Critical couplings of two, three and many bosons with the attraction r²e^(−r)

In the 3D continuum (ħ = 1), N bosons have H = Σ pᵢ²/2 − gΣ v(rᵢⱼ), with v = r²e^(−r). Let g(N) be the infimum of the g at which H takes negative values. Bound g(3), and compare with g(2).

Final and intermediate bounds are rounded outwards (lower ones down, upper ones up), with the terms of ⟨v⟩ rounded down and the closing ranges of g inwards. Gaps come from the printed bounds.

1. Reduction to a pair. Since Σ pᵢ² ≥ Σ (pᵢ − pⱼ)²/N, H is at least 2/N of a sum of two-body Hamiltonians with coupling Ng/2. So g(N) ≥ 2g(2)/N. As v ≥ 0, by Birman and Schwinger 1/g(2) is the largest eigenvalue of the s-wave kernel K = √v(r)·min(r, r′)·√v(r′) on r > 0. No eigenvalue is negative, so the largest lies between tr K²/tr K and √(tr K²) ≤ tr K.

2. The trace. tr K = ∫rv dr = 6, so g(2) ≥ 0.1666 and g(3) ≥ 2·0.1666/3 = 833/7500 ≥ 0.1110.

3. The trace of the square. tr K² = 2∫vI dr, where I = ∫₀ʳ s²v ds = 24 − (24 + 24r + 12r² + 4r³ + r⁴)e^(−r). Collecting equal exponents, tr K² = 2(48 − 297/8) = 87/4. So 0.2144 ≤ 1/√(tr K²) ≤ g(2) ≤ tr K/tr K² ≤ 0.2759, and g(3) ≥ 2·0.2144/3 = 268/1875 ≥ 0.1429.

4. Three bosons. In exp(−0.1(r₁₂ + r₁₃ + r₂₃)), integrating out the third particle gives r₁₂ the density (8r²/875 + 8r³/4375 + 8r⁴/65625)e^(−0.4r), so ⟨v⟩ ≥ 0.040799 + 0.029142 + 0.008326 = 0.078267. By parts, the kinetic energy for each pair is 0.1⟨1/r⟩ = 1/70, and ⟨H⟩ < 0 once g⟨v⟩ exceeds it. So g(3) ≤ (1/70)/0.078267 ≤ 0.1826.

5. Many bosons. With all in e^(−r/4), r₁₂ has the density (r²/128 + r³/256 + r⁴/1536)e^(−r/2), so ⟨v⟩ ≥ 0.024691 + 0.041152 + 0.027434 = 0.093277. The relative kinetic energy is (1/32)(N − 1), against gN(N − 1)⟨v⟩/2. So N·g(N) ≤ (1/16)/0.093277 ≤ 0.6701, while step 1 gives N·g(N) ≥ 0.4288.

Result: 0.1429 ≤ g(3) ≤ 0.1826. Relative to the lower bound on g(2), 0.2144, the gaps are 33.4% (trace) and 18.5% (trace of the square). For 0.1826 < g < 0.2144, three bind and two don't. For 0.1341 < g < 0.1429, five have negative energy and three don't. Numerically g(2) ≈ 0.2169 (uncertified).